Replacing the long-range repulsion in a 14-dot piece of the square lattice by a short-range lower bound

The dots, with one orbital each, lie on a square grid:

 1   2   3   4
 5   6   7   8   9
            10  11  12
                13  14

The 18 nearest-neighbour bonds are 1–2–3–4, 5–6–7–8–9, 10–11–12, 13–14, 1–5, 2–6, 3–7, 4–8, 8–10, 9–11, 11–13 and 12–14. The Hamiltonian is H = −t Σ hᵢⱼ + U Σ nᵢ↑nᵢ↓ + Σ Vᵢⱼnᵢnⱼ, where hᵢⱼ = Σσ (c†ᵢσ cⱼσ + h.c.) hops along a bond. Here t = 1 and U = 6, so energies are in units of t. The last sum has each pair of dots once. At r spacings apart, Vᵢⱼ is 1.6/r rounded to 0.01.

E₀ is the lowest energy of this finite extended Hubbard model with three electrons. How much of the repulsion can a short-range model keep, while staying below it as an operator?

Bounds are rounded outwards (lower ones down, upper ones up), and the uniform repulsion W is rounded down. Errors come from the printed numbers.

Up to one-body terms the repulsion is ½Σᵢⱼ Vᵢⱼnᵢnⱼ, with Vᵢᵢ = U. Some of its rows are:
dot 1: 6.00, 1.60, 0.80, 0.53, 1.60, 1.13, 0.72, 0.51, 0.39, 0.44, 0.36, 0.30, 0.32, 0.27
dot 2: 1.60, 6.00, 1.60, 0.80, 1.13, 1.60, 1.13, 0.72, 0.51, 0.57, 0.44, 0.36, 0.38, 0.32
dot 3: 0.80, 1.60, 6.00, 1.60, 0.72, 1.13, 1.60, 1.13, 0.72, 0.72, 0.57, 0.44, 0.44, 0.38
dot 4: 0.53, 0.80, 1.60, 6.00, 0.51, 0.72, 1.13, 1.60, 1.13, 0.80, 0.72, 0.57, 0.51, 0.44
dot 5: 1.60, 1.13, 0.72, 0.51, 6.00, 1.60, 0.80, 0.53, 0.40, 0.51, 0.39, 0.31, 0.36, 0.30
dot 6: 1.13, 1.60, 1.13, 0.72, 1.60, 6.00, 1.60, 0.80, 0.53, 0.72, 0.51, 0.39, 0.44, 0.36

Put xᵢ = nᵢ − ρᵢ, with ρ = (0.22, 0.28, 0.23, 0.16, 0.21, 0.26, 0.23, 0.27, 0.11, 0.11, 0.3, 0.21, 0.2, 0.21) rounded from the density of H's numerical ground state, so that Σxᵢ = 0; all eigenvalues below are on such neutral vectors. If V − W is positive semidefinite on them, dropping ½x·(V − W)x can only lower the energy. This is Onsager's argument, and it leaves the repulsion W and a one-body potential. The simpler model's ground state, tried in the full H, also gives an upper bound. A uniform on-site W can be as large as V's least eigenvalue, 3.691, whose charge pattern is (0.23, −0.39, 0.41, −0.25, −0.22, 0.41, −0.43, 0.37, −0.11, −0.09, 0.05, 0.02, 0.02, −0.01). With W = 3.69, the dropped term's mean in H's numerical ground state is spread over V's eigenvectors as follows.

eigenvalue v | ⟨x²⟩ along it | ½(v − 3.69)⟨x²⟩
3.691 | 0.2362 | 0.0001
3.818 | 0.2223 | 0.014
3.954 | 0.2265 | 0.030
4.150 | 0.2028 | 0.047
4.265 | 0.2093 | 0.060
4.469 | 0.1820 | 0.071
4.596 | 0.2095 | 0.095
4.923 | 0.2092 | 0.129
5.021 | 0.1967 | 0.131
5.460 | 0.1668 | 0.148
5.764 | 0.1633 | 0.169
7.319 | 0.0983 | 0.178
9.562 | 0.0428 | 0.126

A small semidefinite program then chooses, for each of three ranges, a W that is positive semidefinite on neutral vectors and makes that mean nearly least, and V − W ⪰ 0 is checked exactly after rounding. The longest-ranged W is not shown. The table has each entry where some W isn't 0.

dot or pair | V | W on-site | W up to one bond
1 | 6.00 | 3.86 | 5.13
2 | 6.00 | 3.70 | 4.43
3 | 6.00 | 3.38 | 4.67
4 | 6.00 | 4.17 | 4.59
5 | 6.00 | 4.03 | 5.08
6 | 6.00 | 3.44 | 4.47
7 | 6.00 | 3.81 | 4.50
8 | 6.00 | 3.38 | 4.37
9 | 6.00 | 4.40 | 4.18
10 | 6.00 | 4.39 | 4.04
11 | 6.00 | 3.37 | 4.26
12 | 6.00 | 4.18 | 4.60
13 | 6.00 | 4.15 | 4.68
14 | 6.00 | 3.75 | 5.06
1–2 | 1.60 | 0 | 0.51
1–5 | 1.60 | 0 | 0.79
2–3 | 1.60 | 0 | 0.49
2–6 | 1.60 | 0 | 0.12
3–4 | 1.60 | 0 | 0.47
3–7 | 1.60 | 0 | 0.37
4–8 | 1.60 | 0 | 0.34
5–6 | 1.60 | 0 | 0.48
6–7 | 1.60 | 0 | 0.50
7–8 | 1.60 | 0 | 0.33
8–9 | 1.60 | 0 | 0.26
8–10 | 1.60 | 0 | 0.22
9–11 | 1.60 | 0 | 0.22
10–11 | 1.60 | 0 | 0.23
11–12 | 1.60 | 0 | 0.20
11–13 | 1.60 | 0 | 0.26
12–14 | 1.60 | 0 | 0.54
13–14 | 1.60 | 0 | 0.56

Each interacting model's energy is certified by Cholesky factorization in every spin sector, in about 0.2 s. The best determinant found gives −5.103, which is 0.204 above the last row's upper bound. Errors are measured from that bound, as shares of this correlation energy.

W | largest eigenvalue of V − W | dropped term's mean in H's state | Σ⟨nᵢ↑nᵢ↓⟩ in the simpler model | E₀ ≥ | E₀ ≤ | lower bound's error
none (Hartree) | 9.56 | 5.562 | 0.15 | −11.241 | −4.580 | 2909%
uniform on-site | 5.87 | 1.198 | 0.05 | −6.585 | −5.192 | 626%
on-site | 5.76 | 1.076 | 0.05 | −6.450 | −5.218 | 560%
up to one bond | 4.04 | 0.385 | 0.04 | −5.736 | −5.250 | 210%
up to two bonds | 2.41 | 0.136 | 0.03 | −5.451 | −5.299 | 71%
all of V | 0.00 | 0.000 | 0.02 | −5.308 | −5.307 | –

Cutting V off in the fluctuations x, while keeping the one-body potential, isn't safe. Taking U alone or U and the bonds' Vᵢⱼ as W leaves least eigenvalues of −2.31 and −2.11 in V − W, and gives energies of about −3.816 and −4.835, both above E₀.